A particle in a polyomino of 15 squares

· · · A · ·
· · · B C D
E F G H · ·
I J K · · ·
L M N · · ·
· · O · · ·

A to O are unit squares. Bound the lowest eigenvalue λ of the continuum −∇² in the lettered region, with ψ = 0 on its walls. Where is the coarse lower bound's slack?

Bounds are rounded outwards (lower ones down, upper ones up). Gaps come from the printed bounds.

Enlarging the region lowers λ, so the enclosing 6×6 box gives λ ≥ π²(1/36 + 1/36) ≥ 0.5483. Rounding it into a disc of the same area 15 also lowers it (Faber–Krahn), so λ ≥ 2.4048²π/15 ≥ 1.211. Along a wall-to-wall chord of length ℓ, the kinetic energy is at least π²/ℓ² per unit probability. Summed over the axis-parallel chords through a point, 1/ℓ² is 1/16 + 1/16 = 1/8 in G; 1/16 + 1/9 = 25/144 in E, F, H, K and N; 1/9 + 1/9 = 2/9 in B, I, J, L and M; 1/16 + 1 = 17/16 in O; 1/9 + 1 = 10/9 in A, C and D. So λ ≥ π²/8 ≥ 1.233.

The inscribed 3×3 rectangle EFGIJKLMN gives λ ≤ 2π²/9 ≤ 2.194. A better trial state mixes the normalized ground states of three rectangles, each extended by zero: u₁ on EFGIJKLMN (3×3, level 2.194), u₂ on EFGH (4×1, level 10.49) and u₃ on GKNO (1×4, level 10.49). Where they overlap, (∫uᵢuⱼ, ∫∇uᵢ·∇uⱼ) is (0.319, 0.547) for u₁u₂ and u₁u₃; (0.139, 0.172) for u₂u₃. These are rounded to the safe side, and ψ = 50u₁ + u₂ + u₃ has ∫ψ² ≥ 2566.078 and ∫|∇ψ|² ≤ 5615.724, so λ ≤ 2.189.

Hersch's method gives each shared edge its own number p, and adds p∫ψ² over that edge to the energy on one side and −p∫ψ² on the other, which changes nothing in total. Each square then separates into intervals with these Robin coefficients at their ends (∞ at walls), and λ is at least the lowest square's level. The table gives each interval's two coefficients and its ground state, with rounded constants and coordinates measured within the square, and adds up the exact levels, each rounded down.

square | x ends: ground state | y ends: ground state | level ≥
A | (∞, ∞): sin(πx) | (−2.8, ∞): sinh(2.78(1−y)) | 9.869 − 7.720 = 2.149
B | (∞, 2.78): sin(2.42x) | (−1.95, 2.8): sinh(1.94(1−y) + 0.85) | 5.877 − 3.746 = 2.131
C | (−2.78, 2.8): sinh(2.78(1−x) + 2.8) | (∞, ∞): sin(πy) | −7.728 + 9.869 = 2.141
D | (−2.8, ∞): sinh(2.78(1−x)) | (∞, ∞): sin(πy) | −7.720 + 9.869 = 2.149
E | (∞, −0.63): sin(1.02x) | (−0.61, ∞): sin(1.04(1−y)) | 1.031 + 1.082 = 2.113
F | (0.63, 0.49): cos(1.01x − 0.56) | (−0.61, ∞): sin(1.04(1−y)) | 1.019 + 1.082 = 2.101
G | (−0.49, 1.86): sin(0.559(1−x) + 0.29) | (−0.31, ∞): sin(1.34(1−y)) | 0.312 + 1.806 = 2.118
H | (−1.86, ∞): sinh(1.75(1−x)) | (∞, 1.95): sin(2.28y) | −3.067 + 5.192 = 2.125
I | (∞, −0.64): sin(1.00x) | (0.6, 0.61): cos(1.05y − 0.52) | 1.005 + 1.097 = 2.102
J | (0.64, 0.51): cos(1.02x − 0.56) | (0.56, 0.61): cos(1.03y − 0.50) | 1.044 + 1.063 = 2.107
K | (−0.51, ∞): sin(1.15(1−x)) | (0.54, 0.31): cos(0.885y − 0.55) | 1.333 + 0.783 = 2.116
L | (∞, −0.64): sin(1.00x) | (∞, −0.6): sin(1.05y) | 1.005 + 1.108 = 2.113
M | (0.64, 0.36): cos(0.953x − 0.59) | (∞, −0.56): sin(1.10y) | 0.907 + 1.209 = 2.116
N | (−0.36, ∞): sin(1.30(1−x)) | (2.8, −0.54): sin(0.649y + 0.23) | 1.692 + 0.421 = 2.113
O | (∞, ∞): sin(πx) | (∞, −2.8): sinh(2.78y) | 9.869 − 7.720 = 2.149

Hence λ ≥ 2.101, set by F. Subdividing tightens this. Each row below uses the optimal p on its grid for the lower bound, and Rayleigh–Ritz with piecewise biquadratic functions for the upper one. Graded parts grow as 1:3:5:… from both ends.

parts per side | numbers p | functions | lower | upper | gap/upper | time
1 | 18 | 37 | 2.110 | 2.161 | 2.4% | 10 ms
2 equal | 96 | 193 | 2.129 | 2.153 | 1.1% | 20 ms
4 equal | 432 | 865 | 2.139 | 2.150 | 0.51% | 50 ms
8 equal | 1824 | 3649 | 2.1448 | 2.1493 | 0.21% | 0.2 s
8 graded | 1824 | 3649 | 2.1467 | 2.1489 | 0.10% | 0.2 s
16 graded | 7488 | 14977 | 2.14815 | 2.14877 | 0.029% | 0.9 s

The certificate's 2.101 closes 95% of the gap between the chords' 1.233 and the upper bound 2.14877.

With undivided squares, the best p makes all 15 levels equal, and their Lagrange multipliers act as probabilities. On the best trial state the 15 inequalities have a total slack of 2.14877 − 2.110 ≈ 0.039. The shares, uncertified, are:

square | multiplier | trial probability | slack
J | 35.6% | 36.2% | 0.9%
K | 12.6% | 12.4% | 5.8%
M | 11.9% | 12.0% | 4.1%
F | 11.3% | 11.7% | 0.1%
I | 10.8% | 11.3% | 0.1%
G | 5.3% | 4.5% | 45.1%
N | 4.9% | 4.5% | 29.0%
L | 3.5% | 3.6% | <0.1%
E | 3.4% | 3.6% | <0.1%
H | 0.4% | 0.1% | 10.7%
O | 0.2% | 0.1% | 3.7%
B | 0.1% | <0.1% | 0.5%
the other three together | <0.1% | <0.1% | <0.1%